Replacing the long-range repulsion in an acyclic C₇H₉ non-Kekulé triradical by a short-range lower bound

The molecule is C₇H₉, with the SMILES [CH2]C(=C)C=C([CH2])[CH2]. Its seven carbons, numbered in that order, have one π orbital each, and the six bonds are 1–2–3, 4–5–6, 2–4 and 5–7. The Hamiltonian is H = −t Σ hᵢⱼ + U Σ nᵢ↑nᵢ↓ + Σ Vᵢⱼ(nᵢ − 1)(nⱼ − 1), where hᵢⱼ = Σσ (c†ᵢσ cⱼσ + h.c.) hops along a bond. Here t = 2.4 eV and U = 11.26 eV. The geometry is idealized as flat, with bonds of 1.4 Å and 120° angles; 1–2–4–5 and 2–4–5–7 are trans. The last sum has each pair of atoms once. At r Å apart, Vᵢⱼ is Ohno's form U/√(1 + (Ur/14.4)²) rounded to 0.01 eV, which at the shortest distances gives 7.59 eV at 1.40 Å, 5.25 eV at 2.425 Å and 4.68 eV at 2.80 Å.

E₀ is the lowest energy of this finite Pariser–Parr–Pople model with seven π electrons. How much of the repulsion can a short-range model keep, while staying below it as an operator?

Bounds are rounded outwards (lower ones down, upper ones up), and the uniform repulsion W is rounded down. Errors come from the printed numbers.

Up to one-body terms the repulsion is ½Σᵢⱼ Vᵢⱼnᵢnⱼ, with Vᵢᵢ = U. Its rows for inequivalent atoms are:
atom 1: 11.26, 7.59, 5.25, 5.25, 3.67, 3.28, 2.87
atom 2: 7.59, 11.26, 7.59, 7.59, 5.25, 4.68, 3.67
atom 3: 5.25, 7.59, 11.26, 5.25, 4.68, 5.25, 3.28
atom 4: 5.25, 7.59, 5.25, 11.26, 7.59, 5.25, 5.25

Put xᵢ = nᵢ − 1, so that Σxᵢ = 0; all eigenvalues below are on such neutral vectors. If V − W is positive semidefinite on them, dropping ½x·(V − W)x can only lower the energy. This is Onsager's argument, and it leaves the repulsion W and a one-body potential. The simpler model's ground state, tried in the full H, also gives an upper bound. A uniform on-site W can be as large as V's least eigenvalue, 2.092 eV, whose charge pattern is (0.13, −0.56, 0.17, 0.53, −0.56, 0.17, 0.13). With W = 2.09 eV, the dropped term's mean in H's numerical ground state is spread over V's eigenvectors as follows.

eigenvalue v | ⟨x²⟩ along it | ½(v − 2.09)⟨x²⟩
2.092 | 0.5772 | 0.001
2.503 | 0.5239 | 0.108
4.987 | 0.2227 | 0.323
5.584 | 0.2591 | 0.453
6.997 | 0.2175 | 0.534
12.920 | 0.0639 | 0.346

A small semidefinite program then chooses, for each of two ranges, a W that is positive semidefinite on neutral vectors and makes that mean nearly least, and V − W ⪰ 0 is checked exactly after rounding. The table has one entry of each symmetry class where some W isn't 0.

atom or pair | V | W on-site | W up to one bond
1 | 11.26 | 5.38 | 5.80
2 | 11.26 | 0.62 | 4.51
3 | 11.26 | 4.28 | 4.51
4 | 11.26 | 3.84 | 4.51
1–2 | 7.59 | 0 | 1.95
2–3 | 7.59 | 0 | 1.41
2–4 | 7.59 | 0 | 1.41

Each interacting model's energy is certified by Cholesky factorization in every spin sector, in about 0.1 s. The best determinant found, with Sᶻ = 3/2, gives −11.376 eV, which is 0.418 eV above the last row's upper bound. Errors are measured from that bound, as shares of this correlation energy.

W | largest eigenvalue of V − W | dropped term's mean in H's state | Σ⟨nᵢ↑nᵢ↓⟩ in the simpler model | E₀ ≥ | E₀ ≤ | lower bound's error
none (Hartree) | 12.92 | 3.712 | degenerate | −16.389 | – | 1099%
uniform on-site | 10.83 | 1.765 | 1.12 | −13.856 | −11.433 | 493%
on-site | 9.82 | 1.064 | 1.03 | −12.978 | −11.647 | 283%
up to one bond | 5.59 | 0.571 | 0.99 | −12.401 | −11.756 | 145%
all of V | 0.00 | 0.000 | 0.93 | −11.795 | −11.794 | –

Cutting V off in the fluctuations x, while keeping the one-body potential, isn't safe. Taking U alone or U and the bonds' Vᵢⱼ as W leaves least eigenvalues of −9.17 and −10.19 eV in V − W, and gives energies of about −6.922 and −11.654 eV, both above E₀.